Nucleation of superconductivity in a film in a reversing magnetic field

The linearized Ginzburg–Landau operator H = −∂²/∂x² + (−i∂/∂y − A(x))² + V(x) acts in the continuum strip, with ψ = 0 at x = 0 and ∂ψ/∂x = −½ψ at x = 3. The field B = A′ is 2 for 0 < x < 1, −2 for 1 < x < 2.5 and 0 for 2.5 < x < 3, and A(0) = 0. V is 0.5 for 2.5 < x < 3, and otherwise 0. Enclose E, the bottom of the spectrum.

Bounds are rounded outwards (lower ones down, upper ones up), and the least values of G and the parabolas' minima are rounded down. Gaps come from the printed numbers.

Here A = 2x, −2x + 4 and −1 in turn. For ψ = e^(iky)f(x), the potential for f is (A − k)² + V, with lowest level E(k).

From above, take f = 4x − x² on 0 < x < 3.
x | ∫f² | ∫f′² | ∫Af² | ∫A²f²
0 to 1 | 53/15 | 28/3 | 77/15 | 844/105
1 to 2.5 | 3393/160 | 3/2 | 549/64 | 20133/1120
2.5 to 3 | 2813/480 | 7/6 | −2813/480 | 2813/480
The best k is ⟨A⟩ ≈ 0.2566, with energy 0.3922 + 1.0416 − 0.0658 + 0.2428 (the last from V and the boundary), so E ≤ 1.611.

At k = −0.3, for any continuous F, expanding ∫(f′ + Ff)² ≥ 0 bounds E(k) by the least of G = F′ − F² + (A + 0.3)² + V.
x | F | G | least
0 to 0.25 | −2 + 5.12x | 1.21 + 21.68x − 22.2144x² | 1.210
0.25 to 0.5 | −1 + 1.12x | 0.21 + 3.44x + 2.7456x² | 1.241
0.5 to 0.75 | −0.3 − 0.28x | −0.28 + 1.032x + 3.9216x² | 1.216
0.75 to 1 | 0.81 − 1.76x | −2.3261 + 4.0512x + 0.9024x² | 1.219
1 to 1.25 | −0.23 − 0.72x | 17.7171 − 17.5312x + 3.4816x² | 1.243
1.25 to 1.5 | −1.78 + 0.52x | 15.8416 − 15.3488x + 3.7296x² | 1.210
1.5 to 1.75 | −2.68 + 1.12x | 12.4276 − 11.1968x + 2.7456x² | 1.241
1.75 to 2 | −2.96 + 1.28x | 11.0084 − 9.6224x + 2.3616x² | 1.210
2 to 2.25 | −3.04 + 1.32x | 10.5684 − 9.1744x + 2.2576x² | 1.247
2.25 to 2.5 | −2.77 + 1.2x | 12.0171 − 10.552x + 2.56x² | 1.235
2.5 to 2.75 | −0.57 + 0.32x | 0.9851 + 0.3648x − 0.1024x² | 1.213
2.75 to 3 | −0.79 + 0.4x | 0.7659 + 0.632x − 0.16x² | 1.221
The boundary term has the right sign, as F(3) = 0.41 ≤ 0.5, so E(−0.3) ≥ 1.210, against an uncertified estimate of 1.464.

A ranges from −1 to 2, and beyond those k the potential only rises. In between, E(k) − k² is a minimum of functions linear in k, so it's concave and lies above its chords. Fine step potentials bound E(k) at each node:
k | E(k) ≥ | parabola below E back to the last node (rounded) | its minimum
−1 | 1.737 | – | –
−0.4 | 1.469 | k² + 0.9533k + 1.6903 | 1.463 at −0.48
−0.29 | 1.463 | k² + 0.6355k + 1.5632 | 1.462 at −0.32
−0.2 | 1.465 | k² + 0.5122k + 1.5274 | 1.461 at −0.256
0 | 1.485 | k² + 0.3000k + 1.4850 | 1.462 at −0.15
0.4 | 1.541 | k² − 0.2600k + 1.4850 | 1.468 at 0.13
0.9 | 1.591 | k² − 1.2000k + 1.8610 | 1.501 at 0.60
2 | 2.381 | k² − 2.1818k + 2.7446 | 1.554 at 1.09
The weakest stretch, −0.29 to −0.2, gives E ≥ 1.461.

Finite elements at k = −0.276 give E ≤ 1.46382. Adding nodes where the bound is weakest, with each E(k) bounded to five places:
nodes | weakest k | lower | gap/max abs(B) | seconds
2 | 0.39 | −0.3 | 0.88 | 0.07
4 | 0.94 | 1.25 | 0.11 | 0.1
7 | −0.29 | 1.4576 | 0.0031 | 0.2
11 | −0.28 | 1.46355 | 1.4e-4 | 0.3
13 | −0.27 | 1.46367 | 7.5e-5 | 0.3
With 13 nodes, the parabolas stay above the unrounded upper bound outside [−0.32, −0.25], so any minimizing k lies there.

At k = −0.276, ⟨x⟩ ≈ 2.20, ⟨(A − k)²⟩ ≈ 0.604 and E″ ≈ 0.73, and the regions hold 0.0170, 0.6693 and 0.3137 of the state (uncertified).